Heat-bath dynamics of the Blume–Emery–Griffiths chain

Each site of an infinite chain has a spin +, 0 or −. A configuration's weight has a factor 3 for each bond ++ or −−, 4 for each spin 0 and 2 for each spin +. At rate 1 each site is redrawn given all the others. Bound the generator's gap Δ in equilibrium.

All bounds are rounded outwards (lower ones down, upper ones up). The percentage width comes from the printed bounds, as does the percentage after “at least”, which is rounded down.

Minus the generator is H = Σhᵢ, with projectors hᵢ = 1 − (conditional average over site i). In each context, with a dot for that site, the odds of +:0:− are
18:4:1 in +·+
6:4:1 in +·0 0·+
6:4:3 in +·− −·+
2:4:1 in 0·0
2:4:3 in 0·− −·0
2:4:9 in −·−

Path coupling gives Δ ≥ κ if a one-site difference between two copies always heals faster, by κ, than it spreads. The difference heals at rate 1, and spreads at the total variation by which it shifts a neighbour's law. When the site beyond is +, 0, −, that is:
difference | either side | worst total
+/0 | 60/253, 20/77, 28/117 | 40/77
+/− | 96/299, 32/99, 24/65 | 48/65
0/− | 20/143, 4/21, 4/15 | 8/15
So κ = 1 − 48/65 = 17/65.

H² is H plus anticommutators, and only nearby ones can be negative. They obey {hᵢ,hⱼ} ≥ −c(hᵢ + hⱼ), with c the largest canonical correlation below 1 between the two sites, given the rest. The leading cases, one for each nonzero value:
context | joint weights | c²
+··+ | [[108,24,6], [24,16,4], [6,4,3]] | 0.0719
+··0 | [[36,24,6], [8,16,4], [2,4,3]] | 759759x² − 72640x + 1024 = 0, x = 0.0784
+··− | [[36,24,18], [8,16,12], [2,4,9]] | 641355x² − 68544x + 1024 = 0, x = 0.0889
0··0 | [[12,8,2], [8,16,4], [2,4,3]] | 480249x² − 52992x + 1024 = 0, x = 0.0854
0··− | [[12,8,6], [8,16,12], [2,4,9]] | 405405x² − 50304x + 1024 = 0, x = 0.0984
−··− | [[12,8,6], [8,16,12], [6,12,27]] | 342225x² − 50176x + 1024 = 0, x = 0.122
So c ≤ 0.35: H² ≥ (1 − 2c)H gives Δ ≥ 0.3.

The transfer matrix on +, 0, − is [[6,4,1], [2,4,1], [2,4,3]]. From x³ − 13x² + 40x − 32 = 0 its top eigenvalue is 8.916, with left vector (1, 1.103, 0.3554) and right (1, 0.5514, 0.7108). Unrounded, these give P(++) = 0.362, P(+0) = 0.133, P(+−) = 0.0428, P(0+) = 0.133, P(00) = 0.147, P(0−) = 0.0472, P(−+) = 0.0428, P(−0) = 0.0472, P(−−) = 0.0457, which add up to 1 before rounding.

Upper bounds. A test function Σₓe^(ikx)uₓ gives Δ ≤ f/S, its Dirichlet form over its variance, per site. Below, [w] is 1 where the string w occurs and 0 elsewhere. For u = spin at k = 0, f sums probability × rate × |change|² over one direction of each move that contributes: +(0→+)+ 0.05408 × 18/23 × 1; +(0→+)0 0.05964 × 6/11 × 1; +(0→+)− 0.01922 × 6/13 × 1; +(−→+)+ 0.01352 × 18/23 × 4; +(−→+)0 0.01491 × 6/11 × 4; +(−→+)− 0.01442 × 6/13 × 4; +(−→0)+ 0.01352 × 4/23 × 1; +(−→0)0 0.01491 × 4/11 × 1; +(−→0)− 0.01442 × 4/13 × 1; 0(0→+)+ 0.05964 × 6/11 × 1; 0(0→+)0 0.06577 × 2/7 × 1; 0(0→+)− 0.02120 × 2/9 × 1; 0(−→+)+ 0.01491 × 6/11 × 4; 0(−→+)0 0.01644 × 2/7 × 4; 0(−→+)− 0.01590 × 2/9 × 4; 0(−→0)+ 0.01491 × 4/11 × 1; 0(−→0)0 0.01644 × 4/7 × 1; 0(−→0)− 0.01590 × 4/9 × 1; −(0→+)+ 0.01922 × 6/13 × 1; −(0→+)0 0.02120 × 2/9 × 1; −(0→+)− 0.006831 × 2/15 × 1; −(−→+)+ 0.01442 × 6/13 × 4; −(−→+)0 0.01590 × 2/9 × 4; −(−→+)− 0.01537 × 2/15 × 4; −(−→0)+ 0.01442 × 4/13 × 1; −(−→0)0 0.01590 × 4/9 × 1; −(−→0)− 0.01537 × 4/15 × 1. S is the Fourier sum of the covariances at all distances, and both come from unrounded values. The best few distinct bounds from each length of string, with k the best multiple of π/2 or π/3 for each u:
u | mean | covariance at distance 0, 1, … | k | S | f | Δ ≤
spin | 0.402 | 0.512, 0.160, 0.0503 | 0 | 0.9792 | 0.4198 | 0.429
[+] | 0.537 | 0.249, 0.0728, 0.0221 | 0 | 0.458 | 0.208 | 0.455
[−] | 0.136 | 0.117, 0.0272, 0.00718 | 0 | 0.1921 | 0.1037 | 0.540
[+] − [0] | 0.211 | 0.820, 0.198, 0.0537 | 0 | 1.37 | 0.721 | 0.527
[++] | 0.362 | 0.231, 0.113, 0.0330 | 0 | 0.551 | 0.324 | 0.589
[−−] | 0.0457 | 0.0436, 0.0133, 0.00308 | 0 | 0.07863 | 0.06797 | 0.865
[+++] | 0.243 | 0.184, 0.105, 0.0510 | 0 | 0.538 | 0.390 | 0.725
[−−−] | 0.0154 | 0.0151, 0.00494, 0.00150 | 0 | 0.02897 | 0.03455 | 1.20
Optimizing u on 2, 3, 4, 5 sites (6, 18, 54, 162 parameters, 0.1 s) gives Δ ≤ 0.4273, 0.4270, 0.4269, 0.4269 at k = 0.

Lower bounds. Let εₘ be the least nonzero level of m consecutive terms with the worst fixed boundary. Terms more than 1 apart commute, so their products are ≥ 0, and ‖h‖ ≤ 1. Squaring the block and adding its translates, as Knabe did, then gives Δ ≥ (mεₘ − 1)/(m − 1). Gosset and Mozgunov's weights j(m + 1 − j) on the terms give (35/32)(ε₅ − 1/7) at m = 5. A semidefinite program also finds a γ for which H² − γH splits into positive m-term pieces and positive distant products, so Δ ≥ γ.
m | largest matrix | εₘ ≥ | that boundary | Knabe | Gosset–Mozgunov | unknowns in the program | γ | seconds
2 | 9 | 0.6505 | −…− | 0.301 | 0.301 | 27 | 0.413 | 0.05
3 | 27 | 0.5431 | −…− | 0.314 | 0.337 | 324 | 0.4232 | 0.1
4 | 81 | 0.4990 | −…− | 0.332 | 0.355 | – | not run | 0.03
5 | 243 | 0.4766 | −…− | 0.345 | 0.365 | – | not run | 0.3

So 0.4232 ≤ Δ ≤ 0.4269, a width of 0.87% of the upper bound. The level ε₅ exceeds Δ by at least 11%.